Glauber dynamics of the Blume–Capel model on the square–octagon lattice

Every site of the square–octagon lattice (each site has 2 square bonds and 1 linking bond) has a spin +, 0 or −. A configuration's weight has a factor 6/5 per square bond that is ++ or −− (its inverse if +−) and 5/2 per linking bond that is ++ or −− (its inverse if +−). At rate 1 each site is redrawn given the rest. Bound the generator's least nonzero decay rate Δ, for all large periodic systems whose sides are multiples of 6 cells.

All bounds and ranges are rounded outwards (lower limits down, upper ones up). The percentage width comes from the printed bounds.

Dobrushin's bound. A one-site difference between two coupled copies heals at rate 1. It spreads to a neighbour no faster than its influence, the total variation by which it changes that neighbour's law. So Δ ≥ 1 − Σ influence. Throughout, outside neighbours are treated as independent, even if shared or adjacent, which only adds cases. A site's law, as one neighbour (the partner) changes, with one row for each value of its odds, up to symmetry:
other neighbours | odds +:0:− without the partner | odds if the partner is +, 0, − | influence (decimals rounded up)
square bond:
square 0, linking 0 | 1:1:1 | 36:30:25, 1:1:1, 25:30:36 | 11/91
square 0, linking + | 25:10:4 | 9:3:1, 25:10:4, 625:300:144 | 0.1077
square +, linking − | 144:300:625 | 5184:9000:15625, 144:300:625, 4:10:25 | 0.1169
square +, linking 0 | 36:30:25 | 1296:900:625, 36:30:25, 1:1:1 | 1067/8463
square +, linking + | 9:3:1 | 324:90:25, 9:3:1, 25:10:4 | 0.0971
linking bond:
square +− | 1:1:1 | 25:10:4, 1:1:1, 4:10:25 | 7/13
square +0 | 36:30:25 | 9:3:1, 36:30:25, 144:300:625 | 0.5577
square ++ | 1296:900:625 | 324:90:25, 1296:900:625, 5184:9000:15625 | 0.5642
With the largest influences rounded up, 1 − (2·0.1261 + 1·0.5642) gives Δ ≥ 0.1836.

Pairs. Minus the generator is a sum H of projectors hₓ = 1 − (conditional average over site x), which commute unless adjacent, so H² ≥ H + Σ{h,h′} over bonds. Also {h,h′} ≥ −c(h + h′), with c the two sites' maximal correlation given the rest. The largest distinct values:
bond | their odds without each other | joint weights | c²
square | 36:30:25, 36:30:25 | [[1296,900,625], [900,750,625], [625,625,625]] | 0.0141
square | 36:30:25, 1:1:1 | [[1296,1080,900], [900,900,900], [625,750,900]] | 0.0144
square | 36:30:25, 25:30:36 | [[1296,1296,1296], [900,1080,1296], [625,900,1296]] | 0.0142
square | 1:1:1, 1:1:1 | [[36,30,25], [30,30,30], [25,30,36]] | 121/8281
linking | 36:30:25, 36:30:25 | [[1296,432,144], [432,360,300], [144,300,625]] | 0.282
linking | 36:30:25, 1:1:1 | [[900,360,144], [300,300,300], [100,250,625]] | 0.287
linking | 36:30:25, 25:30:36 | [[5625,2700,1296], [1875,2250,2700], [625,1875,5625]] | 0.285
linking | 1:1:1, 1:1:1 | [[25,10,4], [10,10,10], [4,10,25]] | 49/169
So c ≤ 11/91 on square bonds and 7/13 on linking bonds. Then 1 − (2·11/91 + 1·7/13) gives Δ ≥ 20/91.

The coefficient of h may depend on the other sites, which h leaves alone. An exact check shows {h,h′} + ah + a′h′ ≥ 0 with these a, listed by the site's odds without its partner, for partner +, 0, −:
square bond: 9:3:1 → 0.08, 0.07, 0.08; 36:30:25 → 0.13, 0.12, 0.12; 144:300:625 → 0.11, 0.1, 0.1; 25:10:4 → 0.08, 0.09, 0.09; 625:300:144 → 0.1, 0.1, 0.11; 25:30:36 → 0.12, 0.12, 0.13; 1:1:1 → 0.13, 0.12, 0.13; 4:10:25 → 0.09, 0.09, 0.08; 1:3:9 → 0.08, 0.07, 0.08
linking bond: 1296:900:625 → 0.58, 0.49, 0.53; 36:30:25 → 0.59, 0.49, 0.55; 625:900:1296 → 0.53, 0.49, 0.58; 1:1:1 → 0.57, 0.5, 0.57; 25:30:36 → 0.55, 0.49, 0.59
Over its bonds, a site's a add up, for example, to 0.08 + 0.1 + 0.57 = 0.75 amid square +−, linking +; 0.12 + 0.13 + 0.49 = 0.74 amid square +0, linking 0; 0.12 + 0.12 + 0.5 = 0.74 amid square +−, linking 0; 0.1 + 0.09 + 0.55 = 0.74 amid square +0, linking −; 0.1 + 0.08 + 0.57 = 0.75 amid square +−, linking −; 0.09 + 0.1 + 0.55 = 0.74 amid square 0−, linking +; 0.12 + 0.13 + 0.49 = 0.74 amid square 0−, linking 0. The largest possible sum is 0.75, so Δ ≥ 0.25.

Clusters. A semidefinite program shares the products in H² among the bonds and the connected sets of k sites, so that each set's Σb{h,h′} + Σah is ≥ 0 for every boundary. Then Δ ≥ 1 − Σa, summed over the sets that contain a site.
k | shapes | boundary cases | Δ ≥ (each a constant) | Δ ≥ (each a depends on the neighbours) | unknowns in the latter | seconds
2 | 2 | 60 | 0.219 | 0.271 | 42 | 0.07
3 | 2 | 330 | 0.251 | 0.279 | 161 | 3
Without the positive products of non-neighbours, k = 3 gives 0.276.

Upper bound. Δ ≤ ⟨H²⟩/⟨H⟩ for any test function. Take Σεₓuₓ, with u = 1, 0, −1 on +, 0, − and ε of one sign. With dₓ = hₓuₓ, the ratio is 1 + 2Σ_bonds Re(ε*ε′)⟨dd′⟩/Σ_sites |ε|²⟨d²⟩. Each average lies between its extremes over all boundary conditions of a surrounding patch:
patch | ⟨d²⟩ | ⟨dd′⟩ square | ⟨dd′⟩ linking | Δ ≤
6 sites (0.02 s) | 0.483 to 0.512 | −0.0476 to −0.0434 | −0.27 to −0.25 | 0.343
10 sites (0.04 s) | 0.495 to 0.504 | −0.0464 to −0.0452 | −0.267 to −0.258 | 0.309
12 sites (0.2 s) | 0.496 to 0.504 | −0.0464 to −0.0455 | −0.265 to −0.262 | 0.300
Per cell, the last is 1 + (−8·0.0455 − 4·0.262)/(4·0.504). So 0.279 ≤ Δ ≤ 0.300, a width of 7.0% of the upper bound.